Moment hierarchy for the mixed-field Ising antiferromagnet on a modulated star lattice, J = (0.8, 0.4, 1), g = 1.2, h = 0.6

Spins 1/2 with Pauli matrices X, Y, Z sit on an infinite star lattice with a periodic pattern of couplings. Its 2D cell has six sites (A1 to A3, B1 to B3), and B2(0,1) is B2 shifted by (0,1) cells. Each cell's nine bonds form three symmetry classes:
class 1, J₁ = 0.8: A1–A2, A1–A3, A2–A3 (making triangles)
class 2, J₂ = 0.4: B1–B2, B1–B3, B2–B3 (making triangles)
class 3, J₃ = 1: A1–B1, A2–B2(0,1), A3–B3(1,0) (making dimers)
H = Σ J ZᵢZⱼ − h Σ Xᵢ − g Σ Zᵢ counts each bond once, with g = 1.2 and h = 0.6. Bound the ground-state energy per site, e.

Bounds and proved ranges are rounded outwards (lower ends down, upper ends up). Gaps and percentages come from the printed numbers.

Let z₁, z₂, z₃ be the means of ⟨ZZ⟩ over each class, x(A), x(B) those of ⟨X⟩ over each letter's sites and m(A), m(B) those of ⟨Z⟩ over each letter's sites. Then e = 0.4 z₁ + 0.2 z₂ + 0.5 z₃ − 0.3 x(A) − 0.3 x(B) − 0.6 m(A) − 0.6 m(B). A site's X term anticommutes with its half of its bonds plus its Z term, of norm 2.5 at an A site and 2.1 at a B site. Their squares add, so e ≥ −(1/2)√(0.6² + 2.5²) − (1/2)√(0.6² + 2.1²) ≥ −2.3776.

Any state bounds e from above. These repeat a unit along the given cell vectors, perhaps with commuting or disjoint gates on top, so that interval arithmetic can evaluate them on the infinite lattice.
optimized unit | repeated by | e ≤
six unentangled spins | (1,0) (0,1) | −0.9840
six spins with 9 commuting gates exp(−iθSᶻSᶻ), one a bond, in local axes | (1,0) (0,1) | −1.0257
one 12-site cluster | (1,0) (1,−2) | −1.0418
one 12-site cluster joined by two 3-site gates | (1,0) (1,−2) | −1.0512

The matrix ⟨P†Q⟩ over any list of operators is positive semidefinite in every state. A ground state averaged over symmetries keeps its energy, so entries can be equated under translations and 6 point operations, and many vanish or coincide by spin symmetries and time reversal. Optimizing over the remaining entries, or moments, is a semidefinite program, whose dual certificate is verified in interval arithmetic. Lists are centred on A1 and B1, with 1 included, and reach is the sum of an operator's sites' distances from the centre, in bonds. For example, with A1, A2, B1, A3 as sites 0 to 3, the matrix's real part includes
P \ Q | Z₀ | Z₁ | Z₂ | Z₃ | iY₀
Z₀ | 1 | z₁ | z₃ | z₁ | x(A)
Z₁ | z₁ | 1 | ⟨Z₁Z₂⟩ | z₁ | 0
Z₂ | z₃ | ⟨Z₁Z₂⟩ | 1 | ⟨Z₁Z₂⟩ | 0
Z₃ | z₁ | z₁ | ⟨Z₁Z₂⟩ | 1 | 0
iY₀ | x(A) | 0 | 0 | 0 | 1

rung | operators added (how many at each centre) | moments | e ≥ | relative gap to −1.0512 | seconds
1 | X, Y, Z to reach 1 (12+12); H's own bond strings to reach 1 (3+3) | 37 | −1.1008 | 4.7% | <0.1
2 | X, Y, Z to reach 2 (24+24); H's own bond strings to reach 6 (17+17) | 188 | −1.0883 | 3.5% | <0.1
3 | other Pauli strings on bonds to reach 2 (32+32) | 478 | −1.0635 | 1.2% | 0.2
4 | products of spins two steps apart to reach 2 (54+54) | 982 | −1.0612 | 0.95% | 0.8
5 | three-spin products to reach 2 (81+81) | 1326 | −1.0606 | 0.89% | 3
6 | X, Y, Z to reach 3 (42+42); H's own bond strings to reach 8 (27+27); other Pauli strings on bonds to reach 3 (64+64); products of spins two steps apart to reach 3 (72+72) | 4110 | −1.0590 | 0.74% | 21
Three-spin products live on connected triples.

Starting from rung 5's −1.0606, each group of operators is either dropped or extended by one shell, and the extensions' gains were used to choose rung 6:
operators | e ≥ if dropped | next reach (how many) | moments | e ≥ if extended
X, Y, Z | −1.0614 | 3 (42+42) | 2315 | −1.0597
H's own bond strings | −1.0616 | 7 (25+25) | 1832 | −1.0602
other Pauli strings on bonds | −1.0608 | 3 (64+64) | 2270 | −1.0600
products of spins two steps apart | −1.0610 | 3 (72+72) | 1678 | −1.0604
three-spin products | −1.0612 | 3 (189+189) | 2814 | −1.0598
Dropping H's own bond strings costs most, 0.001 or 11% of that rung's gap. Adding other Pauli strings on bonds gained 0.0248 at first, but only 0.0002 of that is lost by dropping them now.

Rung 6 raises the −2.3776 found by hand to −1.0590, with a separate certificate that isn't printed. So −1.0590 ≤ e ≤ −1.0512, which is 0.0672 to 0.0750 below the unentangled state's −0.9840. Diagonalizing 12 sites with periods (1,0) (1,−2) gives an uncertified −1.0606, which the lower bound rules out for the infinite lattice. Minimizing and maximizing a mean under rung 5 and e ≤ −1.0512 bounds it too.
symmetry-averaged mean | rung 6, uncertified | best trial state | proved range
z₁ | −0.252 | −0.247 | −0.315 to −0.151
z₂ | −0.082 | −0.007 | −0.239 to 0.111
z₃ | −0.358 | −0.321 | not run
x(A) | 0.691 | 0.709 | not run
x(B) | 0.721 | 0.745 | not run
m(A) | 0.217 | 0.220 | not run
m(B) | 0.348 | 0.371 | 0.204 to 0.486
ZZ on A1–B2 (2 steps) | 0.223 | not run | 0.099 to 0.312
ZZ on A1–B2(0,1) (2 steps) | 0.245 | not run | 0.160 to 0.309
ZZ on A1–A2(0,−1) (3 steps) | −0.075 | not run | −0.279 to 0.179
ZZ on A1–B2(1,0) (3 steps) | 0.010 | not run | not run
ZZ on A1–A2(−1,0) (4 steps) | 0.109 | not run | not run

At other values of g, rung 5 and a state with commuting gates, its repeating unit and angles chosen afresh for each row, give these bounds, beside some of the rung's uncertified means:
g | e ≥ | e ≤ | relative gap | m(A) | m(B) | ZZ on A1–B2
0.45 | −0.9302 | −0.8974 | 3.7% | 0.06 | 0.10 | 0.26
0.7 | −0.9574 | −0.9234 | 3.7% | 0.11 | 0.17 | 0.25
0.95 | −1.0001 | −0.9651 | 3.6% | 0.16 | 0.25 | 0.24
1.45 | −1.1408 | −1.1090 | 2.9% | 0.27 | 0.46 | 0.24
1.7 | −1.2424 | −1.2171 | 2.1% | 0.32 | 0.58 | 0.25
2.2 | −1.5111 | −1.4988 | 0.82% | 0.46 | 0.78 | 0.37